The lowest energy per electron in the attractive Hubbard model on the Bernal stack of honeycomb lattices

Spin-½ electrons move on an infinite three-dimensional lattice with sites A, B, C and D in each cell. Each cell's bonds, with the far end's cell offset in brackets, are of two types:
  α (in the layers): A–B, C–D, B–A(1,0,0), D–C(1,0,0), B–A(0,1,0), D–C(0,1,0), with t = 1
  β (between layers): B–C, C–B(0,0,1), with t = 0.25
Coordination numbers are 3 for A and D, and 5 for B and C.

  H = −Σ_bonds t T_ij + Σ_sites U d_i,

with T_ij = Σ_σ (c†_iσ c_jσ + h.c.), n_i = n_i↑ + n_i↓ and d_i = n_i↑ n_i↓. Here U = −4. What is the least x = x_c for which H + xN ≥ 0 at every electron number N? Then −x_c is the infimum of the energy per electron.

Bounds are rounded outwards (lower ones down, upper ones up), and Lanczos's values of Δ up; a tiny safety margin can shift even round values. Percentages come from the printed bounds.

A lower bound on x_c. A pair of energy Δ shows that x_c ≥ −Δ/2. At wave vector k the one-electron levels solve ε⁴ − (6.125 + 4 cos k₁ + 4 cos k₂ + 0.125 cos k₃ + 4 cos(k₁ − k₂))ε² + 15 + 16 cos k₁ + 16 cos k₂ + 2 cos 2k₁ + 4 cos(k₁ + k₂) + 16 cos(k₁ − k₂) + 2 cos 2k₂ + 4 cos(2k₁ − k₂) + 4 cos(k₁ − 2k₂) + 2 cos(2k₁ − 2k₂) = 0. Apply c†_A↑ c†_A↓ + c†_B↑ c†_B↓ + c†_C↑ c†_C↓ + c†_D↑ c†_D↓, summed over the cells R with phase exp(ik·R) at k = (0, 0, 0), to the empty lattice. Lanczos's recursion from this state has the diagonal elements −4, 0, −2/817, ≈0.00027093, ≈−0.0012457 and squared couplings 12.25, 817/98, ≈12.876, ≈7.9250. Numbers marked ≈ are rounded from exact fractions, which the later steps use. Two vectors give Δ = −2 − √(4 + 12.25) ≤ −6.0311, and further ones −6.4021, −6.5717 and −6.6258.
A larger basis has every configuration, up to translation, that H reaches in a few steps from a pair within one site. With 72 of them, the lowest Δ is about −6.403 at k = (0, 0, 0), −6.397 at (0, 0, π/2), −6.382 at (0, 0, π), −5.773 at (0, π, 0), −5.765 at (0, π, π/2), −5.746 at (0, π, π) and −6.001 at (2π/3, 2π/3, 2π/3). At k = (0, 0, 0) the proved bounds are:
steps | configurations | x_c is at least
1 | 20 | 3.0158
2 | 72 | 3.2015
3 | 184 | 3.2872
4 | 384 | 3.3167
5 | 688 | 3.3330
One electron at k = (0, 0, 0) has energy at most −3.2603, so x_c ≥ 3.2603, which is no better.

An upper bound. Spread the terms of one cell of H + xN over equivalent places in a cluster operator h, or in several (I, II, …). The whole is then a positive sum of symmetric copies of these, so if the empty state is lowest in each, it is an exact ground state. The table has the least x for which this was proved, with each type of term's total shared equally and with the shares optimized. In equal sharing, each of several clusters counts once for every symmetric copy that it has per cell. The equivalent sites are A ~ D and B ~ C. Sites are named by position, so B100 is site B of cell (1,0,0).
row | sites | bonds | equal weights | optimized | excess over 3.333 | seconds
(a) | A000 B000; B000 C000 | 1α; 1β | 5.001 | 4.410 | 32% | <0.1
(b) | A000 B000 C000 | 1α 1β | 5.379 | 4.233 | 27% | <0.1
(c) | B000 C000 D000 A010 | 2α 1β | 4.224 | 4.224 | 27% | <0.1
(d) | B000 C000 D000 C010 | 2α 1β | 4.526 | 4.010 | 20% | <0.1
(e) | A000 B000 C000 A010 A100 | 3α 1β | 5.041 | 3.896 | 17% | <0.1
(f) | B000 C000 D000 C010 C100 | 3α 1β | 4.183 | 3.888 | 17% | 0.2
(g) | B000 C000 D000 A010 B010 C010 | 4α 2β | 3.978 | 3.978 | 19% | 0.2
(h) | C000 A001 B001 C001 A011 A101 | 3α 2β | 6.024 | 3.865 | 16% | 0.3
(i) | B000 C000 A010 B010 A100 B100 A110 | 6α 1β | 4.106 | 3.813 | 14% | 1
(j) | B001 C010 A011 B011 C011 A021 A111 | 4α 2β | 5.599 | 3.791 | 14% | 1
(k) | B011 C100 A101 B101 C101 A111 B111 A201 | 5α 2β | 5.383 | 3.736 | 12% | 4

Row (a), with sites numbered from 1 as listed, has bonds α 12 in I and β 12 in II. At x = 4.41, take
  h on I = −6 T_12 − 8 d_1 − 6.472 d_2 + 8.82 n_1 + 7.367 n_2.
  h on II = −0.5 T_12 − 1.528(d_1 + d_2)/2 + 1.453(n_1 + n_2)/2.
With 1, 2, … electrons the lowest levels are all positive: about 2.05, 0.001, 11.04, 17.90 on I; 0.23, 0.0005, 0.92, 1.38 on II. So x_c ≤ 4.41.

Row (b) has bonds α 12, β 23. At x = 4.24, take
  h = −6 T_12 − 0.5 T_23 − 8 d_1 − 8.173 d_2 + 0.173 d_3 + 8.48 n_1 + 8.412 n_2 + 0.068 n_3.
The levels are all positive: about 0.008, 0.02, 0.19, 0.47, 11.54, 17.92. So x_c ≤ 4.24. The table's 4.233 has a separate certificate, not shown, with less rounded coefficients.

Row (e) has bonds α 12 24 25, β 23. At x = 3.9, take
  h = −6(T_12 + T_24 + T_25)/3 − 0.5 T_23 − 8(d_1 + d_4 + d_5)/3 − 8.327 d_2 + 0.327 d_3 + 7.8(n_1 + n_4 + n_5)/3 + 7.714 n_2 + 0.086 n_3.
The levels are all positive: about 0.005, 0.008, 0.21, 0.65, 2.41, 2.82, 4.68, 5.08, 12.02, 15.20. So x_c ≤ 3.9. The table's 3.896 has a separate certificate.

Row (h) has bonds α 23 35 36, β 13 34. At x = 3.87, take
  h = −6(T_23 + T_35 + T_36)/3 − 0.5(T_13 + T_34)/2 − 8(d_2 + d_5 + d_6)/3 − 0.039(d_1 + d_4)/2 − 7.961 d_3 + 7.74(n_2 + n_5 + n_6)/3 + 0.192(n_1 + n_4)/2 + 7.548 n_3.
The levels are all positive: about 0.05, 0.007, 0.10, 0.18, 0.35, 0.45, 2.34, 2.59, 4.67, 4.81, 11.72, 14.96. So x_c ≤ 3.87. The table's 3.865 has a separate certificate.

Row (k) is best, and equal weights reach only 3.978. Result: 3.333 ≤ x_c ≤ 3.736. So no larger complex can lie more than 0.403 per electron below the best of the trial states. The upper bound comes from row (k), by a separate certificate that is not shown.